Weighted clusters for a compass–Γ-type model on the stacked kagome lattice, K = (−1, −1), Γ = 0.2

Spins 1/2 with Pauli matrices σ = (X, Y, Z) sit on the infinite stacked kagome lattice (identical layers directly above each other). Its 3D cell has three sites (A1 to A3), and A2(1,−1,0) is A2 shifted by (1,−1,0) cells. Each cell's nine bonds form two symmetry classes:
class 1, K₁ = −1: x-bonds A1–A2(1,−1,0), A1–A3(0,−1,0), A2–A3(−1,0,0); y-bonds A1–A2, A1–A3, A2–A3 (in a layer, making sheets)
class 2, K₂ = −1: z-bonds A1–A1(0,0,1), A2–A2(0,0,1), A3–A3(0,0,1) (between layers, making chains)
H = Σ K σᵞᵢσᵞⱼ + Γ Σ (σᵅᵢσᵝⱼ + σᵝᵢσᵅⱼ) counts each bond once, with Γ = 0.2. Here γ is the bond's own axis, and α and β are the other two. Bound the ground-state energy per site, e.

Bounds are rounded outwards (lower ones down, upper ones up). Gaps and percentages come from the printed numbers.

Let k₁, k₂ be the means of ⟨σᵞσᵞ⟩ over each class and g₁, g₂ those of ⟨σᵅσᵝ + σᵝσᵅ⟩ over each class. Then e = −2k₁ − k₂ + 0.4 g₁ + 0.2 g₂. A symmetry that permutes the bonds' axes permutes X, Y and Z with them, by a rotation that includes time reversal if the permutation is odd. One bond is diagonal in Bell states, with levels 1, 1, −1.4, −0.6. Term by term, e ≥ −3 × 1.4 = −4.2000.

Any state bounds e from above. These repeat a unit along the given cell vectors, perhaps with commuting or disjoint gates on top, so that interval arithmetic can evaluate them on the infinite lattice.
optimized unit | repeated by | e ≤
nine unentangled spins | (2,−3,0) (1,0,0) (0,0,1) | −1.2456
nine spins with 27 commuting gates exp(−iθSᶻSᶻ), one a bond, in local axes | (2,−3,0) (1,0,0) (0,0,1) | −1.4869
one 15-site cluster | (1,0,0) (1,−2,1) (0,1,2) | −1.4571
one 15-site cluster joined by five 3-site gates | (1,0,1) (1,−1,−2) (0,1,−2) | −1.5066

For Anderson's cluster bound, spread one cell's total couplings, −6 for k₁, −3 for k₂, 1.2 for g₁ and 0.6 for g₂, over the matching terms in a cluster, to make an operator W. Averaged over its symmetry copies, ⟨W⟩ = 3e in the ground state, so e ≥ λ/3 for its lowest eigenvalue λ. The weights can be tuned, and other terms added with weights that cancel over equivalent places, since neither changes that average. These are five of 30 clusters tried with tuned weights, each the best trade-off of bound and simplicity in its size range, except IV, picked as a weaker contrast:
I, a square with one of its 14 neighbours: A1, A2, A2(0,0,1), A1(0,0,1), A3
II, A1 with its six neighbours: A1, A1(0,0,1), A1(0,0,−1), A2, A3, A3(0,−1,0), A2(1,−1,0)
III, A1 with its six neighbours and one further site: A1, A2, A3, A2(1,−1,0), A3(0,−1,0), A1(0,0,1), A1(0,0,−1), A2(0,−1,0)
IV, a class-1 bond with six of its nine neighbours: A1, A2(1,−1,0), A3, A3(1,−1,0), A1(0,0,1), A1(0,0,−1), A2(1,−1,1), A2(1,−1,−1)
V, a class-1 triangle with eight of its twelve neighbours: A1, A3(0,−1,0), A2(1,−1,0), A1(1,−1,0), A3(1,−1,0), A2(1,−1,1), A2(1,−1,−1), A1(0,0,1), A1(0,0,−1), A3(0,−1,1), A3(0,−1,−1)

The table has certified lower bounds on e, with the number of free weights in brackets. The gap is from a row's best bound to the best trial state's energy, relative to that energy's magnitude, 1.5066.
cluster | sites | bonds by class | equal weights | tuned weights | added pair terms | added four-site terms | gap | seconds
I | 5 | 4+2 | −2.4802 | −2.3977 (4) | −2.3594 (34) | −2.3584 (115) | 57% | 0.5
II | 7 | 6+2 | −2.3902 | −1.9815 (2) | −1.8176 (14) | none free | 21% | 0.9
III | 8 | 7+2 | −2.3426 | −1.9795 (12) | −1.8085 (150) | not run | 20% | 11
IV | 8 | 5+4 | −2.4903 | −2.1830 (4) | −2.0862 (44) | not run | 38% | 2
V | 11 | 12+6 | −2.2068 | −1.9037 (12) | not run | not run | 26% | 6
On III, tuned weights close 43% of the gap from −2.3426 and added pair terms 20%. The 7 sites of II beat the 8 of IV by 0.2686.

Number the sites of V from 1 to 11. Each row's terms share its weight evenly.
for | terms | equal weight | mean in a ground state of that W | tuned weight
k₁ | 1–2 | −0.5 | 0.620 | 0.41
k₁ | 1–3, 2–3 | −1 | 0.463 | −3.32
k₁ | 3–4, 3–5 | −1 | 0.724 | −3.29
k₁ | 4–5 | −0.5 | 0.980 | 0.72
k₁ | 6–8, 6–10, 7–9, 7–11 | −2 | 0.841 | −0.61
k₁ | 8–10, 9–11 | −1 | 0.809 | 0.09
k₂ | 1–8, 1–9, 2–10, 2–11 | −2 | 0.381 | −0.42
k₂ | 3–6, 3–7 | −1 | 0.266 | −2.58
g₁ | 1–2 | 0.1 | −0.993 | 0.08
g₁ | 1–3, 2–3 | 0.2 | −0.638 | 0.36
g₁ | 3–4, 3–5 | 0.2 | −0.248 | 0.36
g₁ | 4–5 | 0.1 | −0.889 | 0.19
g₁ | 6–8, 6–10, 7–9, 7–11 | 0.4 | −0.520 | 0.14
g₁ | 8–10, 9–11 | 0.2 | −0.423 | 0.07
g₂ | 1–8, 1–9, 2–10, 2–11 | 0.4 | −0.714 | 0.17
g₂ | 3–6, 3–7 | 0.2 | −0.855 | 0.43
Equal weights let k₁ be 0.463 on 1–3 but 0.980 on the equivalent 4–5. Tuning gives these two terms the weights −1.7 and 0.72, and both means become 0.518 in a mixture of the tuned W's lowest states. With these rounded weights, interval Cholesky factorization proves W ≥ −5.7110, so e ≥ −1.9037.

The best lower bound is the table's entry for III with added pair terms, whose certificate isn't printed. So −1.8085 ≤ e ≤ −1.5066, which is 0.2610 to 0.5629 below the unentangled state's −1.2456. Diagonalizing 12 sites with periods (1,0,1) (1,−1,−1) (0,1,−2) gives an uncertified −1.5464.
uncertified mean | optimum of cluster III | best trial state | difference × coefficient in e
k₁ | 0.4841 | 0.3917 | 0.1848
k₂ | 0.5045 | 0.4710 | 0.0335
g₁ | −0.6009 | −0.7090 | −0.0432
g₂ | −0.4767 | 0.1573 | 0.1268
The last column adds up to 0.3019, which is cluster III's gap.

Retuning cluster III, without added terms, at other values of Γ gives these bounds, beside its uncertified means:
Γ | e ≥ | k₁ | k₂ | g₁ | g₂
−0.4 | −2.4541 | 0.47 | 0.55 | 0.85 | 0.74
−0.2 | −1.9795 | 0.47 | 0.57 | 0.86 | 0.57
0 | −1.5659 | 0.50 | 0.57 | −0.001 | 0.00
0.4 | −2.4541 | 0.47 | 0.55 | −0.85 | −0.74
0.6 | −2.9502 | 0.47 | 0.51 | −0.84 | −0.84
1 | −3.9797 | 0.47 | 0.42 | −0.83 | −0.97
Used as a trial state at another Γ, the original ground state has energy e + (2g₁ + g₂)(Γ − 0.2), which can't be below that row's bound. Since e ≤ −1.5066, Γ = 1 gives 2g₁ + g₂ ≥ (−3.9797 + 1.5066)/0.8 ≥ −3.092 and Γ = 0 gives 2g₁ + g₂ ≤ (−1.5659 + 1.5066)/(−0.2) ≤ 0.297.